The first gap of a non-separable three-dimensional optical lattice, without searching the zone

An atom in the infinite continuum has H = −(∂x² + 1.5∂y² + 2∂z²) + V, of period 2π in each coordinate, with

V = −1.5 C₁ − C₂ − C₃ + 0.2 C₄ + 0.6 C₅ + 0.6 C₆
C₁ = cos x
C₂ = cos y
C₃ = cos z
C₄ = cos x cos y
C₅ = cos 2y
C₆ = cos x cos y cos z

All quantities are dimensionless, and Eₙ(k) is the nth Bloch level. Bound Δ = min E₂(k) − max E₁(k).

Bounds are rounded outwards (lower ones down, upper ones up). Percentages and bounds on Δ come from the printed numbers.

First compare with separable potentials. For factors in [−1, 1], a product falls short of 1 by at most the sum of their shortfalls, and is at most the mean of their squares. Both bounds are exact at the origin:

−1 + cos x + cos y ≤ C₄ ≤ 1/2 + (1/4) cos 2x + (1/4) cos 2y
−2 + cos x + cos y + cos z ≤ C₆ ≤ 1/2 + (1/6) cos 2x + (1/6) cos 2y + (1/6) cos 2z
V ≥ V₋ = −1.4 − 0.7 cos x − 0.2 cos y + 0.6 cos 2y − 0.4 cos z
V ≤ V₊ = 0.4 − 1.5 cos x + 0.15 cos 2x − cos y + 0.75 cos 2y − cos z + 0.1 cos 2z

Their bands are sums of one-dimensional bands, whose edges are periodic or antiperiodic levels. Leaving out the constants:

axis | V₋: band 1 starts above | V₋: band 2 starts above | V₊: band 1 ends below
x | −0.208 | 0.527 | −0.658
y | −0.040 | 0.411 | −0.143
z | −0.040 | 0.689 | −0.044

So E₁ ≤ 0.4 − 0.658 − 0.143 − 0.044 = −0.445 and, exciting along y, E₂ ≥ −1.4 − 0.208 + 0.411 − 0.04 = −1.237. These bounds overlap, so they don't decide whether there is a gap.

Next put walls at x, y, z = ±π. Every Bloch state is allowed by free (Neumann) walls, and every state within hard (Dirichlet) walls obeys any Bloch condition. So at all k, E₂ is at least the second free level N₂, and E₁ at most the first hard level D₁. The box's states separate by parity. Term by term V ≥ −(1.5×1 + 1×1 + 1×1 + 0.2×1 + 0.6×1 + 0.6×1) = −4.9, and subdividing the cell proves V ≥ v = −3.11.

The factor cosⁿ(x/2) vanishes on the walls, and has ⟨−∂x²⟩ = n²/(8n − 4) and ⟨cos hx⟩ = n!²/[(n − h)!(n + h)!]. The product with n = 2, 1 and 1 has kinetic energy 1/3 + 3/8 + 1/2, and ⟨C₁⟩ = 2/3, ⟨C₂⟩ = 1/2, ⟨C₃⟩ = 1/2, ⟨C₄⟩ = 1/3, ⟨C₅⟩ = 0 and ⟨C₆⟩ = 1/6. So D₁ ≤ −0.625.

N₂ is the least of the second all-even free level and the other parities' lowest ones.

In large bases of sines and cosines, Ritz's method and a Schur complement, with V ≥ −3.11 on the omitted functions, give:

walls | first function | its energy | lowest level | second level
free | 1 | 0 | [−1.091, −1.090] | [0.818, 0.819]
free | sin(z/2) | 1 | [−0.044, −0.043] | –
free | sin(y/2) | 0.875 | [−0.38001, −0.38000] | –
free | sin(x/2) | 1 | [0.135, 0.136] | –
free | sin(y/2) sin(z/2) | 1.875 | [0.856, 0.857] | –
free | sin(x/2) sin(z/2) | 2 | [1.301, 1.302] | –
free | sin(x/2) sin(y/2) | 1.925 | [1.030, 1.031] | –
free | sin(x/2) sin(y/2) sin(z/2) | 2.85 | [2.195, 2.196] | –
hard | cos(x/2) cos(y/2) cos(z/2) | −0.5 | [−0.69230, −0.69229] | –

So N₂ ≥ −0.38001, from the sin(y/2) level, D₁ ≤ −0.69229, and Δ ≥ 0.31228. Conversely, E₂ ≤ −0.38000 at k = (0, 1/2, 0) and E₁ ≥ −0.69230 at (1/2, 1/2, 1/2), so Δ ≤ 0.31230. Reflected in the walls, a box's states are Bloch states, and here the walls lose nothing within the precision. Smaller bases, with at least one function for each level, fall short of that upper bound on Δ as follows.

kinetic energy up to | free functions | N₂ ≥ | D₁ ≤ | Δ ≥ | relative shortfall | time
1 | 9 | −2.25 | −0.49 | −1.76 | 664% | 54 ms
2.5 | 21 | −1.02 | −0.49 | −0.53 | 270% | 88 ms
5 | 48 | −0.408 | −0.641 | 0.233 | 25% | 33 ms
10 | 115 | −0.381 | −0.681 | 0.300 | 3.9% | 35 ms
20 | 287 | −0.38002 | −0.69228 | 0.31226 | 0.013% | 66 ms

Moving one pair of walls to 0 and 2π gives N₂ ≥ −1.074 and D₁ ≤ 0.414 for x; N₂ ≥ −0.93 and D₁ ≤ −0.216 for y; N₂ ≥ −0.891 and D₁ ≤ 0.078 for z. Each of these fails to separate the bands.